The scattering length of the potential r/(1 + r)⁷ in the s wave, bounded by its Born series

In the continuum in three dimensions, H = −∇² + g v(r) (ħ = 1, mass ½), with v(r) = r/(1 + r)⁷. At zero energy and ℓ = 0 the radial function R approaches 1 − a/r. How tightly do N Born terms confine a at g = −70 and g = 120, and what changes with v multiplied by 1/(1 + r)²?

Bounds are rounded outwards (lower ones down, upper ones up), as is the limit on the eigenvalues x, but coefficients in formulas go to the nearest. Percentages, except shares of μ, come from the printed numbers.

Expand r R = Σ(−g)ⁿfₙ from the free solution f₀ = y − 1, where y = 1 + r. Later orders are bounded and solve −fₙ₊₁″ = v fₙ with fₙ₊₁(0) = 0. Then a = m₀g − m₁g² + m₂g³ − …, with mₙ = fₙ₊₁(∞).

v f₀ = 1/y⁵ − 2/y⁶ + 1/y⁷
f₁ = 1/60 − 1/(12y³) + 1/(10y⁴) − 1/(30y⁵)
m₀ = 1/60 ≈ 0.01666667
v f₁ = 1/(60y⁶) − 1/(60y⁷) − 1/(12y⁹) + 11/(60y¹⁰) − 2/(15y¹¹) + 1/(30y¹²)
f₂ = 131/831600 − 1/(1200y⁴) + 1/(1800y⁵) + 1/(672y⁷) − 11/(4320y⁸) + 1/(675y⁹) − 1/(3300y¹⁰)
m₁ = 131/831600 ≈ 0.0001575277
v f₂ = 131/(831600y⁶) − 131/(831600y⁷) − 1/(1200y¹⁰) + 1/(720y¹¹) − 1/(1800y¹²) + 1/(672y¹³) − 61/(15120y¹⁴) + 29/(7200y¹⁵) − 53/(29700y¹⁶) + 1/(3300y¹⁷)
f₃ = 1129/648648000 − 131/(16632000y⁴) + 131/(24948000y⁵) + 1/(86400y⁸) − 1/(64800y⁹) + 1/(198000y¹⁰) − 1/(88704y¹¹) + 61/(2358720y¹²) − 29/(1310400y¹³) + 53/(6237000y¹⁴) − 1/(792000y¹⁵)
m₂ = 1129/648648000 ≈ 1.740543×10⁻⁶
m₃ ≈ 1.963130×10⁻⁸, m₄ ≈ 2.222106×10⁻¹⁰, m₅ ≈ 2.516940×10⁻¹², m₆ ≈ 2.851266×10⁻¹⁴

These are moments of a positive measure μ on the eigenvalues x of the Birman–Schwinger kernel K = √v (−∇²)⁻¹ √v, and a = ∫ g dμ/(1 + gx). Here Tr K = 1/60 ≈ 0.016667 and Tr K² = 1/7425 ≈ 0.00013468, which exceeds each x², so 0 < x < 1/86. For g > −86, Jensen's inequality for dμ shows that (g/60)/(1 + 131g/13860) is below a for repulsion and above it for attraction. For x dμ it gives a ≤ g/60 − (131g²/831600)/(1 + 1129g/102180). For (1 − 86x)dμ, whose mean is (m₁ − 86m₂)/(m₀ − 86m₁) = 2543/1011660, it gives a ≥ 0.00397958g/(1 + 2543g/1011660) + 0.0126871g/(1 + g/86). With m₀m₂ − m₁² ≈ 4.1941×10⁻⁹, m₀m₃ − m₁m₂ ≈ 5.3005×10⁻¹¹ and m₁m₃ − m₂² ≈ 6.2981×10⁻¹⁴, the two-point Gauss rule sharpens the first formula to (g/60 + 0.0000531040g²)/(1 + 0.0126379g + 0.0000150165g²). Decimals are shown rounded, while these formulas, the Born sums and the bounds use unrounded ones. The tables use such rules for N moments, fixing nodes at the ends of the range as needed (Radau, Lobatto), and gaps are relative to a as found by direct integration.

At g = −70 the sector has no bound state, since 70 < 86:
N | Born sum | lower | upper | gap
1 | −1.167 | −6.28 | −1.16 | 106%
2 | −1.939 | −5.32 | −3.44 | 39%
3 | −2.536 | −5.12 | −4.57 | 11%
4 | −3.007 | −5.01 | −4.797 | 4.4%
5 | −3.380 | −4.851 | −4.81027 | 0.85%
6 | −3.676 | −4.8133 | −4.810872 | 0.050%
7 | −3.911 | −4.810950 | −4.81088684 | 0.0013%
Direct integration (uncertified) gives −4.81088721, so the four-term sum misses by 37% and the Gauss rule by 0.29%.

At g = 120 the series diverges, its radius being below m₀/m₁ ≈ 105.8:
N | Born sum | lower | upper | gap
1 | 2.000 | 0.83 | 2.00 | 116%
2 | −0.2684 | 0.937 | 1.053 | 11%
3 | 2.739 | 1.0024 | 1.025 | 2.2%
4 | −1.331 | 1.01167 | 1.0165 | 0.48%
5 | 4.198 | 1.01203 | 1.012458 | 0.042%
6 | −3.318 | 1.0124064 | 1.012435 | 0.0028%
Direct integration (uncertified) gives 1.0124082, so the upper bound has 85% of the slack at N = 4.

With v multiplied by 1/(1 + r)²:
v f₀ = 1/y⁷ − 2/y⁸ + 1/y⁹
f₁ = 1/280 − 1/(30y⁵) + 1/(21y⁶) − 1/(56y⁷)
m₀ = 1/280 ≈ 0.003571429
v f₁ = 1/(280y⁸) − 1/(280y⁹) − 1/(30y¹³) + 17/(210y¹⁴) − 11/(168y¹⁵) + 1/(56y¹⁶)
f₂ = 29/2242240 − 1/(11760y⁶) + 1/(15680y⁷) + 1/(3960y¹¹) − 17/(32760y¹²) + 11/(30576y¹³) − 1/(11760y¹⁴)
m₁ = 29/2242240 ≈ 0.00001293350
m₂ ≈ 5.273209×10⁻⁸, m₃ ≈ 2.183241×10⁻¹⁰
Now Tr K = 1/168 ≈ 0.0059524 and Tr K² = 11/611520 ≈ 0.000017988, so 0 < x < 1/235. For g > −235, 0.000699294g/(1 + 0.00101766g) + 0.00287213g/(1 + g/235) ≤ a ≤ g/280 − (29g²/2242240)/(1 + 0.00407717g). At g = −70 that is −0.33905 ≤ a ≤ −0.33868, around the integrated −0.3388505, a gap of 0.11% instead of 11%. The Gauss rule (g/280 + 3.64306×10⁻⁶ g²)/(1 + 0.00464144g + 2.04341×10⁻⁶ g²) gives a ≤ −0.3388481. Numerically, the largest x is 1/240.8 instead of 1/88.27, and its share of μ 85% instead of 81%.